Slowest relaxation of exchange of single quanta between equally spaced levels

N particles react by
A + C ⇌ 2B, k = 1 forward, 2 back
A + D ⇌ B + C, k = 1 forward, 2 back
A + E ⇌ B + D, k = 1 forward, 2 back
A + F ⇌ B + E, k = 1 forward, 2 back
B + D ⇌ 2C, k = 1 forward, 1 back
B + E ⇌ C + D, k = 1 forward, 1 back
B + F ⇌ C + E, k = 1 forward, 1 back
C + E ⇌ 2D, k = 1 forward, 1 back
C + F ⇌ D + E, k = 1 forward, 1 back
D + F ⇌ 2E, k = 1 forward, 1 back
at rates k·nn′/N, or k·n(n − 1)/N for like reactants. Bound the master equation's least nonzero decay rate Δ, over all compositions, as N → ∞.

All bounds are rounded outwards (lower ones down, upper ones up). The percentage width comes from the printed bounds.

Write dp/dt = −Hp/N. Detailed balance holds at A:B:C:D:E:F = 2:1:1:1:1:1, so H is similar to a sum of positive terms hᵢⱼ, one for each pair of particles. It conserves n(B) + 2n(C) + 3n(D) + 4n(E) + 5n(F). Two particles: H = [[1,−4], [−1,4]] on AC,BB; H = [[1,−2], [−1,2]] on AD,BC; H = [[1,−2,0], [−1,3,−2], [0,−1,2]] on AE,BD,CC; H = [[1,−2,0], [−1,3,−1], [0,−1,1]] on AF,BE,CD; H = [[1,−1,0], [−1,2,−2], [0,−1,2]] on BF,CE,DD; H = [[1,−1], [−1,1]] on CF,DE; H = [[1,−2], [−1,2]] on DF,EE; and H = 0 on any other pair. So a pair term has norm 5.

Upper bounds. The fractions obey a′ = −ac − ad − ae − af + 2b² + 2bc + 2bd + 2be, b′ = 2ac + ad + ae + af − 4b² − 2bc − 3bd − 3be − bf + c² + cd + ce, c′ = −ac + ad + 2b² − 2bc + 2bd + be + bf − 2c² − cd − 2ce − cf + d² + de, d′ = −ad + ae + 2bc − 3bd + be + c² − cd + 2ce + cf − 2d² − de − df + e², e′ = −ae + af + 2bd − 3be + bf + cd − 2ce + cf + d² − de + 2df − 2e², f′ = −af + 2be − bf + ce − cf + de − df + e². Near an equilibrium, linear observables are eigenfunctions up to an error of order 1/√N, so each nonzero eigenvalue x of the linearized dynamics is at least Δ. Among the species present, its matrix is minus the Jacobian. For absent species it is instead minus the rate matrix of one such particle in that background, which counts as lost when a reaction leaves two of them. A search for equilibria with low x gave these examples. By composition A:B:C:D:E:F,
1:0:0:0:0:0 has [[0,0,0,0,0,0], [0,0,0,0,0,0], [0,0,1,0,0,0], [0,0,0,1,0,0], [0,0,0,0,1,0], [0,0,0,0,0,1]], x²(x − 1)⁴ = 0, so Δ ≤ 1.
0:0:0:0:0:1 has [[1,0,0,0,0,0], [0,1,0,0,0,0], [0,0,1,0,0,0], [0,0,0,1,0,0], [0,0,0,0,0,0], [0,0,0,0,0,0]], x²(x − 1)⁴ = 0, so Δ ≤ 1.
1:2:8:32:128:512 has [[680,−344,−3,−3,−3,1], [−688,1024,−174,−3,−3,1], [−24,−696,837,−189,−18,6], [−96,−48,−756,783,−243,24], [−384,−192,−288,−972,567,−75], [512,256,384,384,−300,43]]/683, so Δ ≤ 0.5032.
2:1:1:1:1:1 has [[4,−10,0,0,0,2], [−5,17,−6,0,0,−1], [0,−6,12,−6,0,0], [0,0,−6,12,−6,0], [0,0,0,−6,12,−6], [1,−1,0,0,−6,5]]/7, x²(7x − 6)(7x − 12)(7x − 20)(7x − 24) = 0, so Δ ≤ 6/7.
1:1:2:4:8:16 has [[30,−32,−1,−1,−1,1], [−32,64,−16,0,0,0], [−2,−32,47,−17,−1,1], [−4,0,−34,46,−18,2], [−8,0,−4,−36,44,−12], [16,0,8,8,−24,8]]/32, x²(256x⁴ − 1912x³ + 4948x² − 5106x + 1695) = 0, so Δ ≤ 0.6349.

Lower bounds. H² sums products of pair terms that coincide (≥ 0), share one particle (T) or are disjoint (R ≥ 0). If T + tR ≥ κH for n particles and some fixed t, averaging over the n-subsets of N particles gives T + tR(n − 3)/(N − 3) ≥ κH(N − 2)/(n − 2). For large N the left side is at most H², so Δ ≥ κ/(n − 2). For n = 3, κ is the least generalized eigenvalue away from the zero mode. On the worst classes of connected states on which H acts, leaving out repeated spectra:
AAE,ABD,ACC,BBC: H = [[2,−2,0,0], [−2,4,−2,−4], [0,−1,4,−4], [0,−1,−2,8]], T = [[2,−4,0,8], [−4,10,2,−28], [0,1,10,−24], [2,−7,−12,44]], 3κ³ − 23κ² + 35κ − 9 = 0, κ = 0.3227
AAF,ABE,ACD,BBD,BCC: H = [[2,−2,0,0,0], [−2,4,−1,−4,0], [0,−1,3,−4,−4], [0,−1,−1,10,−2], [0,0,−1,−2,6]], T = [[2,−4,0,8,0], [−4,10,1,−36,8], [0,1,8,−20,−16], [2,−9,−5,66,−18], [0,2,−4,−18,26]], 11κ⁴ − 134κ³ + 464κ² − 440κ + 35 = 0, κ = 0.08740
ABF,ACE,ADD,BBE,BCD,CCC: H = [[2,−1,0,−4,0,0], [−1,4,−2,−4,−2,0], [0,−1,4,0,−2,0], [−1,−1,0,10,−1,0], [0,−1,−2,−2,6,−6], [0,0,0,0,−1,6]], T = [[4,1,0,−28,4,0], [1,10,−4,−28,−4,0], [0,−2,10,8,−12,12], [−7,−7,4,66,−10,6], [2,−2,−12,−20,29,−42], [0,0,2,2,−7,24]], 30κ⁵ − 495κ⁴ + 2847κ³ − 6874κ² + 6557κ − 1515 = 0, κ = 0.3311
AEF,BDF,BEE,CCF,CDE,DDD: H = [[2,−2,−4,0,0,0], [−1,5,−2,−2,−1,0], [−1,−1,8,0,−1,0], [0,−1,0,4,−1,0], [0,−1,−2,−2,4,−6], [0,0,0,0,−1,6]], T = [[4,−2,−20,0,4,0], [−1,14,−14,−6,−2,0], [−5,−7,42,4,−7,6], [0,−3,4,10,−5,6], [2,−2,−14,−10,16,−36], [0,0,2,2,−6,24]], 13κ⁵ − 195κ⁴ + 1061κ³ − 2547κ² + 2547κ − 676 = 0, κ = 0.4017
AFF,BEF,CDF,CEE,DDE: H = [[2,−2,0,0,0], [−2,4,−1,−2,0], [0,−1,3,−2,−2], [0,−1,−1,6,−2], [0,0,−1,−2,4]], T = [[2,−4,0,4,0], [−4,9,−1,−12,4], [0,−1,7,−6,−6], [2,−6,−3,24,−10], [0,2,−3,−10,12]], 8κ⁴ − 69κ³ + 185κ² − 159κ + 11 = 0, κ = 0.07566
BFF,CEF,DDF,DEE: H = [[2,−1,0,0], [−2,3,−2,−2], [0,−1,4,−2], [0,−1,−2,4]], T = [[2,−2,0,2], [−4,6,−2,−6], [0,−1,10,−8], [2,−3,−8,12]], 3κ³ − 17κ² + 26κ − 9 = 0, κ = 0.4890
So Δ ≥ 0.0756.
For n = 4, t = 1, κ is the least generalized eigenvalue away from the zero mode. On the worst classes of connected states on which H acts, leaving out repeated spectra:
AAAF,AABE,AACD,ABBD,ABCC,BBBC: H = [[3,−2,0,0,0,0], [−3,5,−1,−4,0,0], [0,−1,5,−4,−4,0], [0,−2,−2,11,−2,−6], [0,0,−2,−2,8,−12], [0,0,0,−1,−2,18]], T + R = [[6,−8,0,8,0,0], [−12,22,2,−44,8,24], [0,2,24,−32,−32,72], [6,−22,−16,98,−8,−132], [0,4,−16,−8,72,−240], [0,2,6,−22,−40,276]], 26κ⁵ − 849κ⁴ + 9126κ³ − 39120κ² + 61240κ − 18224 = 0, κ = 0.3834
the 8 states connected to AABF: κ = 0.7652
the 12 states connected to AAFF: κ = 0.7352
the 8 states connected to AEFF: κ = 0.7061
AFFF,BEFF,CDFF,CEEF,DDEF,DEEE: H = [[3,−2,0,0,0,0], [−3,5,−1,−2,0,0], [0,−1,5,−2,−2,0], [0,−2,−2,7,−2,−3], [0,0,−2,−2,6,−6], [0,0,0,−1,−2,9]], T + R = [[6,−8,0,4,0,0], [−12,20,−2,−16,4,6], [0,−2,22,−12,−14,18], [6,−16,−12,42,−8,−30], [0,4,−14,−8,40,−66], [0,2,6,−10,−22,72]], 40κ⁵ − 883κ⁴ + 6949κ³ − 23548κ² + 31484κ − 8496 = 0, κ = 0.3544
So Δ ≥ 0.177.

Lower bounds on Δ as n grows. Knabe's version uses only the n-particle gap ε and the pair term's norm, and the other columns are κ/(n − 2):
n | largest matrix | gap ε of H ≥ | Knabe (ε − 5)/(n − 2) | t = 0 | t = 1 | t = 100 | seconds
3 | 6 | 1.353 | none | 0.0756 | 0.0756 | 0.0756 | 0.1
4 | 12 | 1.777 | none | 0.163 | 0.177 | 0.183 | 0.2
5 | 20 | 2.256 | none | 0.218 | 0.246 | 0.254 | 0.2
7 | 49 | 3.268 | none | 0.296 | 0.339 | 0.346 | 0.4
10 | 141 | 4.751 | none | 0.372 | 0.393 | 0.410 | 1

So 0.410 ≤ Δ ≤ 0.5032, a width of 19% of the upper bound. A worst state (uncertified) at n = 10, t = 100 has mean composition 5:3:<1:3:16:73%, against <1:<1:1:5:19:75% for the best equilibrium above.